Stark shift of diazoethane at 100 kV/cm

Treat diazoethane (SMILES CC=[N+]=[N-]) as a rigid rotor with principal axes a, b and c, ignoring nuclear spin. Its calculated dipole (B3LYP/def2-SVPD) is 2.11 D along the a axis and 0.54 D along the b axis. With no angular momentum about the field, a state is a function of the field's direction n = (x, y, z) in the frame (a, b, c). In GHz, with its rounded rotational constants, a coupling of 0.5034 per D·kV/cm and L = −i n×∇ on the unit sphere,

H = 38.1 L_x² + 4.89 L_y² + 4.46 L_z² − 106x − 27y.

Bound its lowest eigenvalue E, and how well 100 kV/cm orients the dipole. All claims are about this model, not about experiment.

Bounds, including derived ones and any figure marked "at least", are rounded outwards (lower ones down, upper ones up), and the field term's minimum is rounded down. Gaps and percentages come from the printed bounds.

The field term alone gives E ≥ −109.385. To use the kinetic energy, take Barta's bound E ≥ min Hψ/ψ with ψ = exp(k·n). The linear part of this local energy is (9.35k_x − 106)x + (42.56k_y − 27)y, when k_z = 0, and the rest is −38.1(n×k)_x² − 4.89(n×k)_y² − 4.46(n×k)_z². Cancelling the linear part, with k ≈ (11.3, 0.634, 0), proves E ≥ −644, worse than before. The better choice k = (2.9, 0.38, 0) has

Hψ/ψ ≈ −78.885x − 10.827y − 0.644x² + 9.83xy − 37.509y² − 46.627z².

Add 46.63(x² + y² + z² − 1), which is zero, and complete the squares:

45.99(x + 0.1069y − 0.8577)² + 8.596(y − 0.1394)² + 0.00346z² − 80.627.

Done in exact fractions, this gives E ≥ −80.63.

From above, k = (3.3, 0.4, 0) has |⟨n⟩| = coth 2|k| − 1/(2|k|) = 0.8495892, with |k| = 3.324154, and energy (0.8495892/3.324154)(4.675·3.3² + 21.28·0.4² − 106·3.3 − 27·0.4). Hence E ≤ −78.280.

For a convergent ladder, keep the spherical harmonics up to J, and within the rest replace the field term by its minimum, about −109.385. That lowers H and leaves only shell J + 1 coupled; higher shells lie above 4.46(J + 2)(J + 3) − 109.385. At J = 0 the coupled levels solve E = −106²/[3(−100.0 − E)] − 27²/[3(−66.8 − E)], the rest of shell 1 lies at −66.4, and the bound is the least of all these.

J | lower | Ritz (upper) | gap/|E| | time
0 | −130 | 0 | 166% | 6 ms
1 | −115 | −58 | 73% | 4 ms
2 | −94 | −73 | 27% | 5 ms
3 | −79.9 | −77.6 | 2.9% | 8 ms
4 | −78.41 | −78.27 | 0.18% | 6 ms
5 | −78.3446 | −78.3393 | 0.0068% | 9 ms
6 | −78.34261 | −78.34245 | 0.00020% | 10 ms
7 | −78.342559 | −78.342555 | 5.1×10⁻⁶% | 20 ms

So the exponentials miss E by 2.9% from below and 0.080% from above, and the ladder passes them at J = 3 and J = 5. Second-order perturbation theory, −(106²/9.35 + 27²/42.56)/3 = −406, is too low by at least 320. Harmonic libration about the field, with quanta 31.24 and 38.89, gives half their sum less 109.385, or −74.32, too high by at least 4.0. Taken alone, the dipole along a gives [−76.907, −76.906] and the dipole along b gives [−5.3437, −5.3436]; their sum is too low by at least 3.9.

E is concave in the field, and its slope against the relative field is −√(106² + 27²)⟨cos⟩, for the angle between dipole and field. At 99 and 101 kV/cm it is at least −77.42139 and −79.26458, against at most −78.34255 midway. So (−77.42139 + 78.34255)/0.01 ≤ √(106² + 27²)⟨cos⟩ ≤ (−78.34255 + 79.26458)/0.01, and for diazoethane ⟨cos⟩ lies in [0.84212, 0.84293]. The last Ritz state has ⟨n⟩ = (0.842, 0.107, 0), uncertified, for a dipole along (0.969, 0.247, 0). The next eigenvalue of this H, 9.35 above E without a field, lies in [−26.32599, −26.32572] by the last row's matrices, which is 52.0165 to 52.0169 above it.

Gaps and ratios use the printed bounds unless stated. Intermediate decimals and uncertified values are each rounded from full precision. The comparisons with E use the table's best bounds, which are tighter than the worked exponentials'.